Ising model on the spinel cation lattice, with J₁, J₂, J₃ and Y

The infinite spinel cation lattice has sites (1,1,−3), (3,−1,−1) of type A and (0,0,0), (2,2,0), (2,0,2), (0,2,2) of type B, repeated with periods (4,4,0), (4,0,4) and (0,4,4), with metric R² = x² + y² + z². Each site has a spin σ = ±1, and H = Σ J σᵢσⱼ + Σ Y σᵢσⱼσₖσₗ, counting each pair once, with couplings labelled by symmetry class. Y acts on every image of the regular tetrahedron (0,0,0), (2,2,0), (2,0,2), (0,2,2) (1/3 per site).

class | R² | example | pairs per site
1 | 8 | (0,0,0) to (2,2,0), B–B | 2
2 | 11 | (−3,1,1) to (0,0,0), A–B | 4
3 | 12 | (−1,3,−1) to (−3,1,1), A–A | 2/3

Bound the ground-state energy per site, E₀, for (J₁, J₂, J₃, Y) = (10, −6, −2, 3), (3, 1, 2, −1), (10, 1, −4, 5) and (−5, −2, 1, 1).

With spatial averages C = ⟨σᵢσⱼ⟩ and U = ⟨σᵢσⱼσₖσₗ⟩, the energy per site is E = 2J₁C₁ + 4J₂C₂ + (2/3)J₃C₃ + (1/3)YU. An inequality that holds in every state of a small cluster can be averaged over all the cluster's symmetry images. That makes it a linear constraint on these moments in any configuration, periodic or not. Below, a, b, c, … are the values on a cluster's sites, in order, and brackets give the classes of their pairs. Each step adds a constraint that the last optimum violates, and minimizes E again. The steps were picked from a wider search, with the final certificate known.

For (10, −6, −2, 3), E = 20C₁ − 24C₂ − (4/3)C₃ + U. Term by term, E ≥ −139/3 at the moments (C₁, C₂, C₃, U) = (−1, 1, 1, −1).
On the triangle a (0,0,0), b (−3,1,1), c (0,2,2) [ac in class 1; ab, bc in 2], ⟨(a−b+c)²⟩ = 3 + 2C₁ − 4C₂ ≥ 1, as the sum is odd, so L₁ = 1 + C₁ − 2C₂ ≥ 0. It was −2 at the last optimum; now linear programming gives E ≥ −67/3 at (−1, 0, 1, −1).
On the equilateral triangle a (0,0,0), b (2,2,0), c (2,0,2) [all pairs in class 1], (a+b+c)² ≥ 1 gives L₂ = 1 + 3C₁ ≥ 0. It was −2; now E ≥ −17 at (−1/3, 1/3, 1, −1).
On the regular tetrahedron a (0,0,0), b (2,2,0), c (2,0,2), d (0,2,2) [all pairs in class 1; abcd in U], ⟨(1−a)(1−b)(1−c)(1−d) + (1+a)(1+b)(1+c)(1+d)⟩ = 2 + 12C₁ + 2U, so L₃ = 1 + 6C₁ + U ≥ 0. It was −2; now E ≥ −15 at (−1/3, 1/3, 1, 1).
On a (−1,3,−1), b (0,0,0), c (2,2,0), d (−3,1,1), e (2,0,2), f (0,2,2), add these lines, whose means follow the arrows:
  bc + be + bf + ce + cf + ef → 6C₁
  −2(bd + df) − 4ac → −8C₂
  −4ad → −4C₃
  2cd − 2de → 0, in a further class 5, with R² = 27
  −bcef → −U
Over 2⁶ states the least sum is −7, so L₄ = 7 + 6C₁ − 8C₂ − 4C₃ − U ≥ 0. It was −8/3; now E ≥ −43/3 at (0, 1/2, 1, −1).
The certificate is E + 43/3 = 11L₁ + (5/4)L₃ + (1/4)L₄ + (1/3)(1 − C₃), in which no term is negative. From above, a search of periodic cells suggests σ = −1 only where x − y − z ≡ 4 mod 8 (6-site cell). Per cell 6 of 12, 6 of 24 and 0 of 4 pairs are antiparallel, which matches the optimum, so E₀ = −43/3.
Relative to the ordering energy (a uniformly random configuration’s energy minus this one’s), 43/3, the gap went 223%, 56%, 19%, 4.7%, 0, and dropping one constraint reopens it to 98% (L₁), 17% (L₃) or 4.7% (L₄). For general couplings the multipliers are Y − J₁ − 3J₂ on L₁, (3J₁ + 3J₂ + Y)/12 on L₃, (J₁ + J₂ − Y)/4 on L₄ and (3Y − 3J₁ − 3J₂ − 2J₃)/3 on (1 − C₃). Varying Y alone, the proof holds for 8/3 ≤ Y ≤ 4.

For (3, 1, 2, −1), E = 6C₁ + 4C₂ + (4/3)C₃ − (1/3)U. With L₁ to L₄, E ≥ −23/3 at (−1/3, −1, −1, 1).
On (−1,3,−1), (0,0,0), (−3,1,1) [ab, bc in 2; ac in 3], (a+b+c)² ≥ 1 gives L₅ = 1 + 2C₂ + C₃ ≥ 0. It was −2; now E ≥ −5 at (−1/3, −1, 1, 1).
On the sites of L₁, (a+b+c)² ≥ 1 gives L₆ = 1 + C₁ + 2C₂ ≥ 0. It was −4/3; now E ≥ −37/9 at (−1/3, −1/3, −1/3, 1).
On the sites of L₄, add:
  bc + bf + cf → 3C₁
  2(ab + ac + af) + bd + df → 8C₂
  2ad → 2C₃
  cd − de → 0, in class 5
  −bcef → −U
Over 2⁶ states the least sum is −4, so L₇ = 4 + 3C₁ + 8C₂ + 2C₃ − U ≥ 0. It was −4/3; now E ≥ −11/3 at (−1/3, 0, −1, 1).
The certificate is E + 11/3 = (3/4)L₃ + (1/2)L₇ + (1/3)(1 + C₃) + (7/12)(1 − U). Take σ = −1 only where z ≡ 0, 3 mod 4 (6-site cell). Per cell 8 of 12, 12 of 24 and 4 of 4 pairs are antiparallel, which matches the optimum, so E₀ = −11/3.
Relative to the ordering energy, 11/3, the gap went 109%, 36%, 12%, 0, and dropping one constraint reopens it to 12% (L₇). Dropping just L₃ costs nothing. As C₂ = −(1/16)L₃ + (1/8)L₇ − (1/4)(1 + C₃) − (3/16)(1 − U), any configuration within ε of E₀ has −(3/4)ε ≤ C₂ ≤ (1/4)ε.

For (10, 1, −4, 5), E = 20C₁ + 4C₂ − (8/3)C₃ + (5/3)U. With L₁ to L₇, E ≥ −9 at (−1/3, −1/3, 1, 1).
On the sites of L₄, add:
  bc + be + bf + ce + cf + ef → 6C₁
  4ac + 2(bd + df) → 8C₂
  −4ad → −4C₃
  2de − 2cd → 0, in class 5
  −bcef → −U
Over 2⁶ states the least sum is −7, so L₈ = 7 + 6C₁ + 8C₂ − 4C₃ − U ≥ 0. It was −8/3; now E ≥ −23/3 at (−1/3, 0, 1, 1).
The certificate is E + 23/3 = (17/6)L₃ + (1/2)L₈ + (2/3)(1 − C₃) + (2/3)(1 − U). Take σ = +1 only where x ≡ 0 mod 4 (6-site cell). Per cell 8 of 12, 12 of 24 and 0 of 4 pairs are antiparallel, which matches the optimum, so E₀ = −23/3.
Relative to the ordering energy, 23/3, the gap went 17%, 0, and dropping one constraint reopens it to 57% (L₃) or 17% (L₈). For general couplings the multipliers are (2J₁ − 3J₂)/6 on L₃, J₂/2 on L₈, (−6J₂ − 2J₃)/3 on (1 − C₃) and (J₁ − 3J₂ − Y)/3 on (1 − U). Varying J₃ alone, the proof holds for J₃ ≤ −3.

For (−5, −2, 1, 1), E = −10C₁ − 8C₂ + (2/3)C₃ + (1/3)U. With L₁ to L₈, E ≥ −19 at (1, 1, −1, −1).
On the sites of L₅, (a−b+c)² ≥ 1 gives L₉ = 1 − 2C₂ + C₃ ≥ 0. It was −2; now E ≥ −53/3 at (1, 1, 1, −1).
On the regular tetrahedron a (0,0,0), b (2,2,0), c (2,0,2), d (0,2,2), add:
  −(ab + ac + ad + bc + bd + cd) → −6C₁
  3abcd → 3U
Over 2⁴ states the least sum is −3, so L₁₀ = 1 − 2C₁ + U ≥ 0. It was −2; now E ≥ −17 at (1, 1, 1, 1).
The certificate is E + 17 = (2/3)L₉ + (1/3)L₁₀ + (28/3)(1 − C₁) + (20/3)(1 − C₂). Take σ = +1 everywhere. Per cell 0 of 12, 0 of 24 and 0 of 4 pairs are antiparallel, which matches the optimum, so E₀ = −17.
Relative to the ordering energy, 17, the gap went 12%, 3.9%, 0, and dropping one constraint reopens it to 7.8% (L₉) or 3.9% (L₁₀). As U = 1 + L₁₀ − 2(1 − C₁), and U ≤ 1 always, any configuration within ε of E₀ has 1 − (3/14)ε ≤ U ≤ 1.

The searches whose results were kept took 1 s.